Adding strictly correlated electrons to 5 sites of a square lattice

A finite lattice model has any number of electrons, at most one per site. The sites are A (2,0), B (0,1), C (1,1), D (2,1), E (3,1):

      A
  B C D E

The screened pair energy 120 exp(−r/5)/r is rounded to w = 98, 64, 40, 34, 22 at squared distances r² = 1, 2, 4, 5, 9. For 0 ≤ x ≤ 0.5 the mean occupations are ρ = A 0.5 + x, B x, C 0.9, D 0.9, E 0.1 + x. A plan is a mixture of configurations (lists of occupied sites) with these means, and V(x) is the least mean repulsion of any plan.

The pair energies are
   B  C  D  E
A 34 64 98 64
B    98 40 22
C       98 40
D          98

Lower bounds. For a potential u on the sites, let c be the least of repulsion minus summed u over the 32 configurations. Averaging over a plan gives V(x) ≥ c + Σ u_i ρ_i(x), a line of slope u_A + u_B + u_E. Each u below is optimal at the stated x, and a configuration that attains c is in brackets.
1. At x = 0, u = (162, 74, 162, 230, 138) has c = 172 − 466 = −294 (ABD) and Σuρ = 447.6 + 374x, so V ≥ 153.6 + 374x.
2. At x = 0.5, u = (238, 172, 278, 312, 202) has c = 432 − 1000 = −568 (ABCD) and Σuρ = 670.2 + 612x, so V ≥ 102.2 + 612x.
3. Lines 1 and 2 cross at x ≈ 0.22, where u = (178, 154, 242, 246, 154) has c = 322 − 728 = −406 (ABCE) and Σuρ = 543.6 + 486x, so V ≥ 137.6 + 486x.
4. Lines 1 and 3 cross at x ≈ 0.14, where u = (162, 138, 226, 230, 138) has c = 172 − 530 = −358 (ABD) and Σuρ = 505.2 + 438x, so V ≥ 147.2 + 438x.
5. Lines 2 and 3 cross at x ≈ 0.28, where u = (208, 160, 248, 282, 184) has c = 322 − 800 = −478 (ABCE) and Σuρ = 599.4 + 552x, so V ≥ 121.4 + 552x.
6. Lines 3 and 5 cross at x ≈ 0.25, where u = (184, 160, 248, 258, 160) has c = 322 − 752 = −430 (ABCE) and Σuρ = 563.4 + 504x, so V ≥ 133.4 + 504x.
7. Lines 2 and 5 cross at x = 0.32, where u = (226, 160, 266, 300, 202) has c = 322 − 854 = −532 (ABCE) and Σuρ = 642.6 + 588x, so V ≥ 110.6 + 588x.

Upper bounds. At both ends, and wherever the highest line changes, a plan attains it:
x = 0: 0.5 CD + 0.3 ACD + 0.1 ACE + 0.1 AD costs 0.5·98 + 0.3·260 + 0.1·168 + 0.1·98 = 153.6.
Lines 1 and 4, x = 6.4/64 = 0.1: 0.4 ACD + 0.3 CD + 0.1 ABD + 0.1 ACE + 0.1 CDE costs 0.4·260 + 0.3·98 + 0.1·172 + 0.1·168 + 0.1·236 = 191.
Lines 4 and 3, x = 9.6/48 = 0.2: 0.5 ACD + 0.2 CDE + 0.1 ABD + 0.1 ACE + 0.1 BCD costs 0.5·260 + 0.2·236 + 0.1·172 + 0.1·168 + 0.1·236 = 234.8.
Lines 3 and 6, x = 4.2/18 = 7/30: 8/15 ACD + 7/30 CDE + 0.1 ABCE + 0.1 ABD + 1/30 BCD costs (8/15)·260 + (7/30)·236 + 0.1·322 + 0.1·172 + (1/30)·236 = 251.
Lines 6 and 5, x = 12/48 = 0.25: 0.55 ACD + 0.2 CDE + 0.1 ABCE + 0.1 ABD + 0.05 BCDE costs 0.55·260 + 0.2·236 + 0.1·322 + 0.1·172 + 0.05·396 = 259.4.
Lines 5 and 7, x = 10.8/36 = 0.3: 0.6 ACD + 0.1 ABCE + 0.1 ABDE + 0.1 BCDE + 0.1 CDE costs 0.6·260 + 0.1·322 + 0.1·356 + 0.1·396 + 0.1·236 = 287.
Lines 7 and 2, x = 8.4/24 = 0.35: 0.55 ACD + 0.15 BCDE + 0.1 ABCE + 0.1 ABDE + 0.1 ACDE costs 0.55·260 + 0.15·396 + 0.1·322 + 0.1·356 + 0.1·462 = 316.4.
x = 0.5: 0.4 ACDE + 0.3 ABCD + 0.1 ABCE + 0.1 ABDE + 0.1 ACD costs 0.4·462 + 0.3·432 + 0.1·322 + 0.1·356 + 0.1·260 = 408.2.
Mixing neighbouring plans attains it in between, so V is exact throughout. Its greatest sag below its end-to-end chord is 21.5, and relative to that the largest gap was 38% with 2 lines, 13% with 3, 11% with 4 and 3.3% with 5 or 6.

At a kink two potentials are optimal, so their difference stops a combination of counts n from fluctuating:
x | slope | in every optimal plan
0.1 | 374 → 438 | n(BC) = 1
0.2 | 438 → 486 | n(ABCDE) = 3
7/30 | 486 → 504 | 2n(D) + n(ABCE) = 4
0.25 | 504 → 552 | n(ADE) = 2
0.3 | 552 → 588 | n(ACDE) = 3
0.35 | 588 → 612 | n(ABCD) = 3
For any bias b between 374 and 438, V(x) − bx is least at x = 0.1. Of the slope's overall rise of 238, the kink where the total number is sharp carries 48 at x = 0.2 (three electrons).